BHe⁶⁺ at a bond length of 6, lowest δ state: finding a lower bound with a short, complete proof

An electron moves around two fixed nuclei on the z axis: A, of charge 5, at z = −3, and B, of charge 2, at z = 3. The boron nucleus is A, not B. The electron's distances are a from A and b from B. E is the lowest level with angular momentum 2 about the z axis. In atomic units, without the constant Coulomb energy between A and B,
  H = −∇²/2 + V, with V = −5/a − 2/b.
A large variational calculation gives E ≈ −1.71219 (computed), and the continuum for this symmetry starts at 0. The task is to prove a lower bound without a basis set, and to find an upper bound.

Use the prolate spheroidal coordinates λ = (a + b)/6 and μ = (a − b)/6, and let p = λ² − μ², so that λ ≥ 1, −1 ≤ μ ≤ 1 and V = μ/p − 7λ/(3p). The lowest state is unique and has no nodes beyond those that its symmetry forces, so it is χ times a function of λ and μ, where χ = (x + iy)². As ∇²χ = 0, ∇²(χf) = χΔf, where Δf = ∇²f + 2∇χ·∇f/χ. Then
  |∇λ|² = (λ² − 1)/(9p), |∇μ|² = (1 − μ²)/(9p), ∇λ·∇μ = 0, Δλ = 2λ/(3p), Δμ = −2μ/(3p).

The local energy of φ = χ exp(−S) is
  W = Hφ/φ = V + ΔS/2 − |∇S|²/2.
For any state ψ of this form, integration by parts gives ⟨ψ|H − W|ψ⟩ = ∫|∇ψ − ψ∇φ/φ|²/2 ≥ 0, so E ≥ inf W (Barta's inequality). Here S must be finite inside the region. It may have cusps, but no kink across a surface, which would add a delta function to W. To be checked by hand, the proof must be short, so allow at most 15 terms in the numerator of W minus a constant, as one fraction in λ and μ. Limits are for ε → 0⁺. Proved bounds are rounded outwards, the window comes from the printed bounds, and its percentage is rounded up.

A beam search adds simple terms to S one at a time, within that limit, with constants sized from the variational calculation. At each step it keeps up to three forms of S, judged by their gap to the computed E and the length of the numerator, and in all it tries about 60. The steps below retrace the winning form, and show in hindsight that all but the last fall short of the final bound. Each new term is compared with others that are picked afterwards, from those that do clearly worse, or from the best few of those that are too long for the search.

Start with S = αλ + βμ, for which
  W = −α²(λ² − 1)/(18p) − β²(1 − μ²)/(18p) + (α − 7)λ/(3p) + (3 − β)μ/(3p).
A search over simple configurations finds a few that bound inf W from above.
  At λ = 1, μ = ε − 1 (at A), εW tends to C₁ = α/6 + β/6 − 5/3, which must not be negative.
  At λ = 1.5, μ = 1 (on the axis, 1.5 from B), W is W₁ = −α²/18 + 2α/5 − 4β/15 − 2.
So inf W ≤ W₁ + 8C₁/5 = −α²/18 + 2α/3 − 14/3 = −8/3 − (α − 6)²/18. Whatever the coefficients, that is at most −2.66.

Some candidates for a term γf, with all the coefficients optimized (computed):
  f | terms in the numerator | best γ | inf W
  μ²/(3 + λ) | 24 | −4.6 | −1.76
  μ⁴/λ² | 15 | −1.3 | −1.87
  μ² | 7 | −1.0 | −1.75
  ln(1 + λ) | 8 | no gain (meaning under about 1% of what is left to gain)
  λμ² | 11 | −1.3 | −1.94
  μ⁴ | 10 | −0.61 | −1.80
Another candidate within the limit, ln(2 − μ), does better at this step. But the winning form has f = μ², for which Δf = 2(1 − 7μ²)/(9p), so that S = αλ + βμ + γμ² and
  W = γ(1 − μ²)/(9p) − α²(λ² − 1)/(18p) + (α − 7)λ/(3p) + (3 − β)μ/(3p) − 2γμ²/(3p) − (1 − μ²)(β + 2γμ)²/(18p).
A search over simple configurations finds a few that bound inf W from above.
  At λ = 1.25, μ = −0.75 (1.5 from A), W is W₁ = −α²/32 − 7β²/288 + 7βγ/96 − 7γ²/128 + 5α/12 + β/4 − 47γ/144 − 11/3.
  At λ = 2.5, μ = 1 (on the axis, 4.5 from B), W is W₂ = −α²/18 + 10α/63 − 4β/63 − 8γ/63 − 58/63.
So inf W ≤ 32W₁/39 + 7W₂/39 = −25α²/702 − 7β²/351 + 7βγ/117 − 7γ²/156 + 10α/27 + 68β/351 − 34γ/117 − 1114/351 = −4276/2457 − (5α − 26)²/702 − (14β − 21γ − 68)²/9828. Whatever the coefficients, that is at most −1.74.

Some candidates for a term δf, with all the coefficients optimized (computed):
  f | terms in the numerator | best δ | inf W
  ln(2 − μ²) | 15 | −0.71 | −1.743
  ln(1.5 + μ) | 13 | −0.79 | −1.734
  μ³ | 9 | −0.29 | −1.723
  λ² | 9 | no gain
  μ⁶ | 13 | 0.10 | −1.743
  ln(0.5 + λ) | 17 | −0.54 | −1.746
Another candidate within the limit, ln(0.3 + μ²), does better at this step. But the winning form has f = μ³, for which Δf = 2(μ − 4μ³)/(3p), so that S = αλ + βμ + γμ² + δμ³ and
  W = γ(1 − μ²)/(9p) − α²(λ² − 1)/(18p) + (α − 7)λ/(3p) + (3 − β)μ/(3p) + δμ(1 − μ²)/(3p) − 2γμ²/(3p) − δμ³/p − (1 − μ²)(β + 2γμ + 3δμ²)²/(18p).
A search over simple configurations finds a few that bound inf W from above.
  At λ = 1 + ε, μ = 1 (at B), εW tends to C₁ = α/6 − β/6 − γ/3 − δ/2 − 2/3, which must not be negative.
  At λ = 1.5, μ = −2/3 (2.5 from A), W is W₁ = −α²/26 − 2β²/117 + 16βγ/351 − 16βδ/351 − 32γ²/1053 + 64γδ/1053 − 32δ²/1053 + 18α/65 + 8β/65 − 76γ/585 + 56δ/585 − 30/13.
  At λ = 1.25, μ = −2/3 (1.8 from A), W is W₂ = −9α²/322 − 40β²/1449 + 320βγ/4347 − 320βδ/4347 − 640γ²/13041 + 1280γδ/13041 − 640δ²/13041 + 60α/161 + 32β/161 − 304γ/1449 + 32δ/207 − 516/161.
  At λ = 1.5, μ = −1 (on the axis, 1.5 from A), W is W₃ = −α²/18 + 2α/5 + 4β/15 − 8γ/15 + 4δ/5 − 18/5.
So inf W ≤ W₁/6 + 121555W₂/189696 + 12175W₃/63232 + 487C₁/39520 = −2491α²/71136 − 487β²/23712 + 487βγ/8892 − 487βδ/8892 − 487γ²/13338 + 487γδ/6669 − 487δ²/13338 + 172637α/474240 + 487β/2470 − 974γ/3705 + 974δ/3705 − 1488971/474240, which is concave. Whatever the coefficients, that is at most −1.7204.

Some candidates for a term ηf, with all the coefficients optimized (computed):
  f | terms in the numerator | best η | inf W
  1/λ² | 14 | 0.060 | −1.7193
  ln(λ) | 11 | −0.28 | −1.7177
  μ⁶ | 14 | −0.034 | −1.7194
  ln(0.5 + λ) | 23 | −0.57 | −1.7172
  μ⁵ | 12 | 0.066 | −1.7194
The winning form has f = ln(λ), for which Δf = (1/λ² + 5)/(9p), so that S = αλ + βμ + γμ² + δμ³ + η ln(λ).
The optimum has α ≈ 5.40, β ≈ 3.86, γ ≈ −0.939, δ ≈ −0.288 and η ≈ −0.277. To leave room to round the coefficients, aim for E ≥ −1.718. No short proof of that is found, so settle for E ≥ −1.72.

Round the coefficients to fractions one at a time, optimizing the rest again. Repeat with larger denominators, and keep the shortest proof found. With S = 5.41λ + 3.84μ − 0.94μ² − 0.28μ³ − 0.28 ln(λ),
  p(V + 1.72) = 43λ²/25 − 7λ/3 + μ − 43μ²/25
  pΔS/2 = −7/(450λ²) − 7/90 + 541λ/300 − 47/450 − 103μ/75 + 329μ²/450 + 28μ³/75
  p|∇S|²/2 = (5.41 − 0.28/λ)²(λ² − 1)/18 + (1 − μ²)(3.84 − 1.88μ − 0.84μ²)²/18
The variables separate, as p(W + 1.72) = F + G with
  F = −7/(450λ²) − 7/90 − 53λ/100 + 43λ²/25 − (5.41 − 0.28/λ)²(λ² − 1)/18
  G = −47/450 − 28μ/75 − 89μ²/90 + 28μ³/75 − (1 − μ²)(3.84 − 1.88μ − 0.84μ²)²/18
Numerically, F is lowest near λ = 1.48, at 1.0956, and G near μ = −0.70, at −1.0935. As p > 0, it is enough to prove F ≥ 1.095 and G ≥ −1.095.
Clearing the denominators of F,
  N = 180000λ²(F − 1.095) = −2016 − 30296λ + 80797λ² − 65104λ³ + 16919λ⁴
Put λ = 1 + w, with w ≥ 0. Then
  N = 300 + 3662w − 13001w² + 2572w³ + 16919w⁴
Rounding each coefficient down gives N ≥ 10Q, where
  Q = 30 + 366w − 1310w² + 257w³ + 1690w⁴
    Its terms come closest to cancelling near w = 0.5, so try simple squares, including some that are small there, and choose among them by linear programming:
    = 10(1 − 2w)²(3 + 46w + 40w²) + 26w + 10w² + 17w³ + 90w⁴
Clearing the denominators of G,
  M = 45000(1.095 + G) = 7711 + 19296μ − 344μ² − 27192μ³ − 9056μ⁴ + 7896μ⁵ + 1764μ⁶
Put μ = 2v − 1, with 0 ≤ v ≤ 1. Then
  M = 75 + 7056v − 102416v² + 421696v³ − 353216v⁴ − 86016v⁵ + 112896v⁶ = 3880v(1 − 7v + 6v²)² + (1 − 6v)²(1 − v)(52 + 3893v) + (1 − v)²(23 + 4v + 112848v⁴) + v + 2v² + 20v³ + 4v⁴ + 48v⁶
In the final forms, every term is a product of squares and of factors that are nonnegative in the allowed ranges, so W ≥ −1.72 everywhere, and E ≥ −1.72.

For an upper bound, try ψ = χP exp(−S), with S = αλ and P a polynomial. With the parameters optimized (computed), a constant polynomial gives −1.22988. Add up to three more terms, one at a time, for as long as each closes at least 5% of the gap to the computed E and leaves the working short.
For the first of them, 10 candidates are tried. The best, and a few of those that do clearly worse, would give:
  μ: −1.42041
  λ²: −1.23005
  λ²μ²: −1.26951
  λμ²: −1.27305
  λμ: −1.41463
Keep μ.
The other nine are tried for the next term, and are listed in the same way:
  λμ²: −1.56851
  λ²μ²: −1.55439
  μ²: −1.57355
  μ⁴: −1.56491
  λμ: −1.42041
Keep μ².
The other eight are tried for the next term, and are listed in the same way:
  λ³: −1.57355
  λμ²: −1.57355
  μ³: −1.66157
Keep μ³.

Take S = 5λ and P = 1 − 4μ + 21μ² − 26μ³. By the variational principle E ≤ ⟨WP² + |∇P|²/2⟩/⟨P²⟩, where ⟨X⟩ is the mean of X with weight |χ|² exp(−2S). Here
  W = V + ΔS/2 − |∇S|²/2 = (25 − 12λ + 18μ − 25λ²)/(18p)
  P² = 1 − 8μ + 58μ² − 220μ³ + 649μ⁴ − 1092μ⁵ + 676μ⁶
  |∇P|²/2 = 2(4 − 84μ + 593μ² − 1554μ³ + 924μ⁴ + 1638μ⁵ − 1521μ⁶)/(9p)
The volume element times |χ|² is proportional to (1 − μ²)²(λ² − 1)²(λ² − μ²), with μ from −1 to 1 and λ from 1 to ∞. Every integrand is then a polynomial times exp(−kλ), and the integrals Aₙ of λⁿ exp(−kλ) obey Aₙ = A₀ + nAₙ₋₁/k.
With the exact means, ⟨P²⟩ ≈ 44.54094 and ⟨WP² + |∇P|²/2⟩ ≈ −73.91458, which proves E ≤ −1.65947.

Together, −1.72 ≤ E ≤ −1.65947, a window of 0.06053. The continuum for this symmetry starts at 0, so the state is bound, and the window is at most 3.7% of its binding energy.